A one-dimensional mixture of three Bose gases and one Fermi gas with contact repulsion

Spinless particles fill an infinite line, with ħ = 1, total density 1 and pair potentials λc δ(x − x′). We bound the ground-state energy per particle, E, at λ = 0.02, 0.2, 0.5 and 5.

Species | Density | Mass | c with A | c with B | c with C | c with D
A (boson) | 0.2 | 1 | 5 | 7 | 0 | 2
B (boson) | 0.4 | 1 | 7 | 6 | 2 | 0
C (boson) | 0.3 | 1 | 0 | 2 | 4 | 1
D (fermion) | 0.1 | 5 | 2 | 0 | 1 | –

Bounds on E and e(γ) are rounded outwards (lower ones down, upper ones up). Gaps come from the printed numbers.

A Lieb–Liniger gas of density n, inverse mass μ and coupling g has the energy density μn³e(γ)/2, with γ = g/(μn). Here e rises from γ at weak coupling to π²/3, and is enclosed from its integral equation, at the unrounded γ. The lowest state of any symmetry is bosonic, so this is a lower bound for any set of species that share μ and g. Split H into such pieces, where the μ's of those that hold a species add to at most its 1/mass, and the g's of those that hold a pair to at most its λc. The pieces' energies add to a lower bound. Like fermions never meet, so their coupling counts as ∞.

λ | Piece | n | μ | g | γ | e(γ) ≥ | Energy
0.02 | AB | 0.6 | 0.63 | 0.08 | 0.212 | 0.1732 | 0.011785
0.02 | AD | 0.3 | 0.08 | 0.02 | 0.833 | 0.5547 | 0.000599
0.02 | BC | 0.7 | 0.367 | 0.04 | 0.156 | 0.1311 | 0.008251
0.02 | CD | 0.4 | 0.104 | 0.02 | 0.481 | 0.3541 | 0.001178
0.02 | C | 0.3 | 0.529 | 0.02 | 0.126 | 0.1080 | 0.000771
0.02 | D | 0.1 | 0.016 | ∞ | ∞ | 3.289 | 0.000026
So E ≥ 0.02261. Unused coupling: AB 0.06, AD 0.02.
0.2 | AB | 0.6 | 0.62 | 0.8 | 2.15 | 1.1014 | 0.07375
0.2 | AD | 0.3 | 0.017 | 0.029 | 5.69 | 1.8747 | 0.00043
0.2 | BC | 0.7 | 0.38 | 0.4 | 1.50 | 0.86379 | 0.05629
0.2 | CD | 0.4 | 0.183 | 0.2 | 2.73 | 1.2792 | 0.00749
0.2 | A | 0.2 | 0.363 | 0.171 | 2.36 | 1.1674 | 0.00170
0.2 | C | 0.3 | 0.437 | 0.2 | 1.53 | 0.87264 | 0.00515
So E ≥ 0.1448. Unused coupling: AB 0.6, AD 0.371.
0.5 | AB | 0.6 | 0.59 | 2 | 5.65 | 1.869 | 0.1191
0.5 | BC | 0.7 | 0.407 | 1 | 3.51 | 1.477 | 0.1031
0.5 | CD | 0.4 | 0.2 | 0.5 | 6.25 | 1.951 | 0.0125
0.5 | A | 0.2 | 0.41 | 0.5 | 6.10 | 1.931 | 0.0032
0.5 | C | 0.3 | 0.393 | 0.5 | 4.24 | 1.632 | 0.0087
So E ≥ 0.246. Unused coupling: AB 1.5, AD 1.
5 | AB | 0.6 | 0.21 | 18 | 143 | 3.199 | 0.0726
5 | BC | 0.7 | 0.785 | 10 | 18.2 | 2.677 | 0.3604
5 | CD | 0.4 | 0.2 | 5 | 62.5 | 3.089 | 0.0198
5 | A | 0.2 | 0.79 | 7 | 44.3 | 3.012 | 0.0095
5 | B | 0.4 | 0.005 | 2 | 1000 | 3.276 | 0.0005
5 | C | 0.3 | 0.015 | 5 | 1110 | 3.278 | 0.0007
So E ≥ 0.463. Unused coupling: AB 17, AD 10.

From above, a group of species shares one Lieb–Liniger wavefunction, with μ averaged over its particles and g over its pairs. Groups that overlap are independent, and add the mean field λc n n′ for each two of their species. Separate domains divide the line; n is then the density inside one, and its energy is weighted by its share.

λ | Group | Domain (share) | n | μ | g | γ | e(γ) ≤ | Energy
0.02 | A | 1 (0.42) | 10/21 | 1 | 0.1 | 0.210 | 0.1721 | 0.003902
0.02 | C | 1 (0.42) | 5/7 | 1 | 0.08 | 0.112 | 0.09691 | 0.007417
0.02 | B | 2 (0.58) | 20/29 | 1 | 0.12 | 0.174 | 0.1452 | 0.013812
0.02 | D | 2 (0.58) | 5/29 | 0.2 | ∞ | ∞ | 3.290 | 0.000978
So E ≤ 0.02611.
0.2 | A | 1 (0.43) | 20/43 | 1 | 1 | 2.15 | 1.102 | 0.02384
0.2 | C | 1 (0.43) | 30/43 | 1 | 0.8 | 1.15 | 0.7090 | 0.05177
0.2 | B | 2 (0.57) | 40/57 | 1 | 1.2 | 1.71 | 0.9451 | 0.09308
0.2 | D | 2 (0.57) | 10/57 | 0.2 | ∞ | ∞ | 3.290 | 0.00101
So E ≤ 0.1697.
0.5 | A | 1 (0.44) | 5/11 | 1 | 2.5 | 5.50 | 1.848 | 0.0382
0.5 | C | 1 (0.44) | 15/22 | 1 | 2 | 2.93 | 1.335 | 0.0931
0.5 | B | 2 (0.56) | 5/7 | 1 | 3 | 4.20 | 1.625 | 0.1658
0.5 | D | 2 (0.56) | 5/28 | 0.2 | ∞ | ∞ | 3.290 | 0.0010
So E ≤ 0.299.
5 | A | 1 (0.45) | 4/9 | 1 | 25 | 56.3 | 3.069 | 0.0606
5 | C | 1 (0.45) | 2/3 | 1 | 20 | 30.0 | 2.894 | 0.1929
5 | B | 2 (0.55) | 8/11 | 1 | 30 | 41.3 | 2.994 | 0.3167
5 | D | 2 (0.55) | 2/11 | 0.2 | ∞ | ∞ | 3.290 | 0.0011
So E ≤ 0.572.

Method | λ = 0.02 | λ = 0.2 | λ = 0.5 | λ = 5
E ≥, pieces of one species (0.03 s per λ) | 0.01221 | 0.0676 | 0.104 | 0.154
E ≥, pieces of up to two species (0.07 s) | 0.02261 | 0.1448 | 0.246 | 0.463
E ≥, pieces of up to three species (0.07 s) | 0.02261 | 0.1448 | 0.246 | 0.463
E ≥, pieces of up to four species (0.08 s) | 0.02261 | 0.1448 | 0.246 | 0.463
E ≤, all independent | 0.02963 | 0.2417 | 0.540 | 4.505
E ≤, one group | 1.51334 | 1.5134 | 1.514 | 1.514
E ≤, all apart | 0.05308 | 0.3204 | 0.579 | 1.262
E ≤, best grouping | 0.02611 | 0.1697 | 0.299 | 0.572
best gap/upper bound | 13% | 15% | 18% | 19%